11 particles with the Coulomb repulsion 1/r in a periodic 2D cell

11 identical classical particles lie in a periodic cell of area 11, which is a rhombus with cos γ = 1/4. They and their images interact by v(r) = 1/r, in a uniform neutralizing background. Enclose e₀, the least value of the energy per particle e.

Bounds, including those on the frustration, are rounded outwards (lower ones down, upper ones up) after allowing for numerical error, which can move even a round value. Gaps come from the printed bounds.

The edges are 3.371, 3.371, and the wave exp(2πik·x) with indices (n₁ n₂) has k² = q/21.301, where q = 2n₁² + 2n₂² − n₁n₂. Take Ewald's split v = s + w with s = erfc(√π r)/r, and let a hat denote the Fourier transform. Then e = b + ½ Σ s(r) + ½ Σ m ŵ(k). The first sum is over a particle's partners and images, averaged over particles, and the second over k ≠ 0, with m = |Σ exp(2πik·x)|²/121. The constant is b = [−ŝ(0) − w(0)]/2 = −2. Both sums are nonnegative, so e₀ ≥ −2.0001.

A Bravais lattice fits if its reciprocal basis has integer indices with determinant ±11. The best found are:
basis | q | first three r (partners) | ½ Σ s | ½ Σ m ŵ | e, at most
(2 3) (3 −1) | 20, 23 | 0.969 (2), 1.039 (2), 1.336 (2) | 0.025205 | 0.025205 | −1.9495
(1 3) (4 1) | 17, 30 | 0.893 (2), 1.187 (2), 1.226 (2) | 0.0324 | 0.0324 | −1.9352
(2 −1) (3 4) | 12, 38 | 0.751 (2), 1.336 (2), 1.485 (2) | 0.081 | 0.081 | −1.838
(1 2) (5 −1) | 8, 57 | 0.613 (2), 1.226 (2), 1.636 (2) | 0.205 | 0.205 | −1.590
None of 304 numerical descents beats the first.

Following Delsarte and Yudin, move a function g(x) = Σ g_k cos(2πk·x)/11 from the first sum to the second. Both stay nonnegative if g lies below s summed over images and g_k ≥ −ŵ(k), and the bound rises by [g₀ − g(0)]/2. Linear programs find g, and Taylor bounds on boxes prove the inequality. Gaps are relative to the 0.0505 between b and the upper bound. Unused waves have g_k = 0, so their ½ Σ m ŵ is dropped, which is listed for the best trial on the same scale. The relaxed (dual) optimum can give an unused wave an impossible m ≤ −0.002, and the first with k² < 5.5 is named.
q up to | waves | lower bound | gap | dropped | violated | seconds
5 | 8 | −1.9948 | 90% | 50% | m(2 0) = −0.39 | 0.08
12 | 22 | −1.9798 | 60% | 50% | m(3 1) = −0.17 | 0.2
23 | 40 | −1.9637 | 28% | 1.4% | m(4 −1) = −0.41 | 0.2
47 | 72 | −1.9575 | 16% | 0.22% | m(4 −2) = −0.026 | 0.2
68 | 114 | −1.9563 | 13% | under 0.1% | m(6 0) = −0.11 | 0.4
107 | 174 | −1.9563 | 13% | under 0.1% | – | 0.7
So −1.9563 ≤ e₀ ≤ −1.9495.

Some waves of the best certificate, with m averaged over those related by symmetry (uncertified; 0 means zero within the solvers' tolerance):
indices | number | q | k | ŵ | ŵ + g_k | m, relaxed | m, trial
(1 0) | 4 | 2 | 0.306 | 1.44 | 1.45 | 0 | 0
(1 1) | 2 | 3 | 0.375 | 0.924 | 0.916 | 0 | 0
(1 −1) | 2 | 5 | 0.484 | 0.464 | 0.442 | 0 | 0
(2 0) | 4 | 8 | 0.613 | 0.203 | 0.176 | 0 | 0
(2 1) | 4 | 8 | 0.613 | 0.203 | 0.173 | 0 | 0
(2 −1) | 4 | 12 | 0.751 | 0.0798 | 0.0490 | 0 | 0
(2 2) | 2 | 12 | 0.751 | 0.0798 | 0.0457 | 0 | 0
(3 1) | 4 | 17 | 0.893 | 0.0281 | 0.0032 | 0 | 0
(3 0) | 4 | 18 | 0.919 | 0.0231 | 0.00017 | 0 | 0
(2 −2) | 2 | 20 | 0.969 | 0.0156 | 0 | 0.22 | 0
(3 2) | 4 | 20 | 0.969 | 0.0156 | 0 | 0.23 | 0.50
(3 −1) | 4 | 23 | 1.039 | 0.00885 | 0 | 0.40 | 0.50
(3 3) | 2 | 27 | 1.126 | 0.00424 | 0 | 0.52 | 0
(4 1) | 4 | 30 | 1.187 | 0.00247 | 0 | 0.26 | 0
(3 −2) | 4 | 32 | 1.226 | 0.00173 | 0 | 0.049 | 0
(4 0) | 4 | 32 | 1.226 | 0.00173 | 0 | 0.29 | 0
(4 2) | 4 | 32 | 1.226 | 0.00173 | 0.00089 | 0 | 0
(5 2) | 4 | 48 | 1.501 | 0.000112 | 0.0020 | 0 | 0.50
Over all waves, and from unrounded values, the trial's ½ Σ (ŵ + g_k) m is 48% of the gap, with 30% from (5 2), and its pairs' s − g is the rest.

The infinite triangular crystal has e = −1.96052. This cell provably frustrates it, by between 0.0042 and 0.012 per particle.